Weighted clusters for the spin-1/2 XXZ model in a field on the pendant-spin PtS net, J = (1, 1, 1), Δ = 0.5, h = 1.5

Spins 1/2 sit on the infinite PtS net with one extra site hanging from every site. Its 3D cell has eight sites (A1, A2, B1, B2, C1, C2, D1, D2), and B1(0,1,0) is B1 shifted by (0,1,0) cells. Each cell's twelve bonds form three symmetry classes:
class 1, J₁ = 1: A1–B1, A1–B1(0,1,0), A1–B2, A1–B2(0,1,0), A2–B1, A2–B1(1,0,0), A2–B2(0,0,−1), A2–B2(1,0,−1) (making a connected net)
class 2, J₂ = 1: A1–C2, A2–C1 (to the pendant sites, making dimers)
class 3, J₃ = 1: B1–D1, B2–D2 (to the pendant sites, making dimers)
H = Σ J (SˣᵢSˣⱼ + SʸᵢSʸⱼ + Δ SᶻᵢSᶻⱼ) − h Σ Sᶻᵢ counts each bond once, with Δ = 0.5, h = 1.5 and ħ = 1. Bound the ground-state energy per site, e.

Bounds are rounded outwards (lower ones down, upper ones up), and the levels in the term-by-term sum down; a tiny safety margin can shift even round values. Gaps and percentages come from the printed numbers.

Let t₁, t₂, t₃ be the means of ⟨SˣSˣ + SʸSʸ⟩ over each class, z₁, z₂, z₃ those of ⟨SᶻSᶻ⟩ over each class and m(A), m(B), m(C), m(D) those of ⟨Sᶻ⟩ over each letter's sites. Then e = t₁ + 0.25 t₂ + 0.25 t₃ + 0.5 z₁ + 0.125 z₂ + 0.125 z₃ − 0.375 m(A) − 0.375 m(B) − 0.375 m(C) − 0.375 m(D). Let each bond take the field 0.3 |J| from an A site, 0.3 |J| from a B site, 1.5 |J| from a C site and 1.5 |J| from a D site. One bond splits by its total Sᶻ, with levels −0.625, 0.375, −0.175, 0.425 in class 1; −0.125 ± √0.61, −0.775, 1.025 in classes 2 and 3. Term by term, e ≥ −0.625 − (1/2) × 0.9061 > −1.0781.

Any state bounds e from above. These repeat a unit along the given cell vectors, perhaps with commuting or disjoint gates on top, so that interval arithmetic can evaluate them on the infinite lattice.
optimized unit | repeated by | e ≤
eight unentangled spins | (1,0,0) (0,1,0) (0,0,1) | −0.7082
eight spins with 12 commuting gates exp(−iθSᶻSᶻ), one a bond, in local axes | (1,0,0) (0,1,0) (0,0,1) | −0.7408
one 16-site cluster | (1,1,0) (1,0,−1) (1,−1,0) | −0.7320
one 16-site cluster joined by two 4-site gates | (1,1,0) (1,−1,0) (0,0,1) | −0.7455

For Anderson's cluster bound, spread one cell's total couplings, 8 for t₁, 2 for t₂, 2 for t₃, 4 for z₁, 1 for z₂, 1 for z₃, −3 for m(A), −3 for m(B), −3 for m(C) and −3 for m(D), over the matching terms in a cluster, to make an operator W. Averaged over its symmetry copies, ⟨W⟩ = 8e in the ground state, so e ≥ λ/8 for its lowest eigenvalue λ. The weights can be tuned, and other terms added with weights that cancel over equivalent places, since neither changes that average. These are six of 44 clusters tried with tuned weights, each the best trade-off of bound and simplicity in its size range, except V, picked as a weaker contrast:
I, a class-1 bond with four of its eight neighbours: A1, B1, B2, C2, D1, B1(0,1,0)
II, a class-1 bond with six of its eight neighbours: A1, B1, C2, D1, A1(0,−1,0), B1(0,1,0), A2, A2(−1,0,0)
III, a class-1 bond with its eight neighbours: A1, B1, B2, A1(0,−1,0), C2, D1, B1(0,1,0), B2(0,1,0), A2, A2(−1,0,0)
IV, a class-1 bond with its eight neighbours and two further sites: A1, B1, B2, A1(0,−1,0), C2, D1, B1(0,1,0), B2(0,1,0), A2, A2(−1,0,0), B2(0,0,−1), A1(0,1,0)
V, a class-1 square with eight of its twelve neighbours: A1, B1, A1(0,−1,0), B2, D1, D2, C2, C2(0,−1,0), A2, A2(−1,0,0), A2(0,0,1), A2(−1,0,1)
VI, a class-1 bond with its eight neighbours and four further sites: A1, B1, B2, A1(0,−1,0), C2, D1, B1(0,1,0), B2(0,1,0), A2, A2(−1,0,0), B2(0,0,−1), A1(0,1,0), D2, C2(0,−1,0)

The table has certified lower bounds on e, with the number of free weights in brackets. The gap is from a row's best bound to the best trial state's energy, relative to that energy's magnitude, 0.7455.
cluster | sites | bonds by class | equal weights | tuned weights | added pair terms | added three-site terms | gap | seconds
I | 6 | 3+1+1 | −0.8314 | −0.8278 (6) | −0.8278 (10) | −0.8278 (24) | 11% | 0.5
II | 8 | 5+1+1 | −0.8864 | −0.7926 (9) | −0.7917 (19) | −0.7914 (58) | 6.2% | 3
III | 10 | 8+1+1 | −0.8959 | −0.7741 (17) | −0.7704 (39) | −0.7699 (163) | 3.3% | 30
IV | 12 | 12+1+1 | −0.8425 | −0.7720 (25) | −0.7650 (63) | not run | 2.6% | 16
V | 12 | 8+2+2 | −0.8024 | −0.7805 (3) | −0.7800 (7) | −0.7799 (22) | 4.6% | 4
VI | 14 | 12+2+2 | −0.8120 | −0.7709 (31) | not run | not run | 3.4% | 28
On IV, tuned weights close 73% of the gap from −0.8425 and added pair terms 7.2%. The 10 sites of III beat the 12 of V by 0.01.

Number the sites of V from 1 to 12. Each row's terms share its weight evenly.
for | terms | equal weight | mean in a ground state of that W | tuned weight
t₁ | 1–2, 1–4, 2–3, 3–4 | 4 | −0.268 | 5.62
t₁ | 2–9, 2–10, 4–11, 4–12 | 4 | −0.255 | 2.38
t₂ | 1–7, 3–8 | 2 | −0.169 | 2
t₃ | 2–5, 4–6 | 2 | −0.102 | 2
z₁ | 1–2, 1–4, 2–3, 3–4 | 2 | −0.071 | 1.29
z₁ | 2–9, 2–10, 4–11, 4–12 | 2 | −0.020 | 2.71
z₂ | 1–7, 3–8 | 1 | −0.061 | 1
z₃ | 2–5, 4–6 | 1 | 0.054 | 1
m(A) | 1, 3 | −1 | −0.073 | −2.13
m(A) | 9, 10, 11, 12 | −2 | 0.262 | −0.87
m(B) | 2, 4 | −3 | 0.134 | −3
m(C) | 7, 8 | −3 | 0.447 | −3
m(D) | 5, 6 | −3 | 0.468 | −3
Equal weights let m(A) be −0.073 on site 1 but 0.262 on the equivalent site 9. Tuning gives these two terms the weights −1.1 and −0.22, and both means become 0.178 in a mixture of the tuned W's lowest states. For total Sᶻ = 2, 3, 4, 5, 6, W's lowest levels are −6.1503, −6.2436, −6.2438, −5.7288, −4.5000, and no other sector goes below the least of them. With these rounded weights, interval Cholesky factorization proves W ≥ −6.2439, so e ≥ −0.7805.

That optimum still tells apart operators that the lattice makes equivalent. Added terms equalize the set below, the best of up to four tried, using one of the four further free weights.
added terms | mean beforehand | weight
SˣSˣ + SʸSʸ on 1–3 | 0.228 | −0.31
SˣSˣ + SʸSʸ on 9–10, 11–12 | 0.238 | 0.31
The 13 earlier weights are now 5.01, 2.99, 2, 2, 2.23, 1.77, 1, 1, −2.31, −0.69, −3, −3, −3. With this rounding, W ≥ −6.2422, so e ≥ −0.7803, a gain of 0.0002. The table's −0.7800 comes from a separate certificate, with all seven free weights tuned to seven decimals.

The best lower bound is the table's entry for IV with added pair terms, whose certificate isn't printed. So −0.7650 ≤ e ≤ −0.7455, which is 0.0373 to 0.0568 below the unentangled state's −0.7082. Diagonalizing 16 sites with periods (1,1,0) (1,−1,0) (0,0,1) gives an uncertified −0.7680, which the lower bound rules out for the infinite lattice.
uncertified mean | optimum of cluster IV | best trial state | difference × coefficient in e
t₁ | −0.2517 | −0.2368 | 0.0149
t₂ | −0.1023 | −0.0936 | 0.0022
t₃ | −0.1024 | −0.0937 | 0.0022
z₁ | −0.0271 | −0.0156 | 0.0058
z₂ | 0.0609 | 0.0658 | 0.0006
z₃ | 0.0607 | 0.0657 | 0.0006
m(A) | 0.1503 | 0.1570 | −0.0025
m(B) | 0.1501 | 0.1569 | −0.0026
m(C) | 0.4681 | 0.4704 | −0.0009
m(D) | 0.4680 | 0.4703 | −0.0009
The last column adds up to 0.0194, which differs from cluster IV's gap of 0.0195 owing to rounding.

Retuning cluster IV, without added terms, at other values of h gives these bounds, beside some of its uncertified means:
h | e ≥ | m(A) | m(B) | m(C) | m(D)
0 | −0.4746 | 0.00 | 0.00 | 0.00 | 0.00
0.5 | −0.5206 | 0.03 | 0.03 | 0.32 | 0.32
1 | −0.6305 | 0.09 | 0.09 | 0.43 | 0.43
2 | −0.9370 | 0.21 | 0.21 | 0.48 | 0.48
2.5 | −1.1229 | 0.30 | 0.30 | 0.49 | 0.49
3.5 | −1.5626 | 0.50 | 0.50 | 0.50 | 0.50
Used as a trial state at another h, the original ground state has energy e + (−0.25 m(A) − 0.25 m(B) − 0.25 m(C) − 0.25 m(D))(h − 1.5), which can't be below that row's bound. Since e ≤ −0.7455, h = 2.5 gives 0.25 m(A) + 0.25 m(B) + 0.25 m(C) + 0.25 m(D) ≤ (−1.1229 + 0.7455)/(−1) ≤ 0.378 and h = 1 gives 0.25 m(A) + 0.25 m(B) + 0.25 m(C) + 0.25 m(D) ≥ (−0.6305 + 0.7455)/0.5 ≥ 0.230.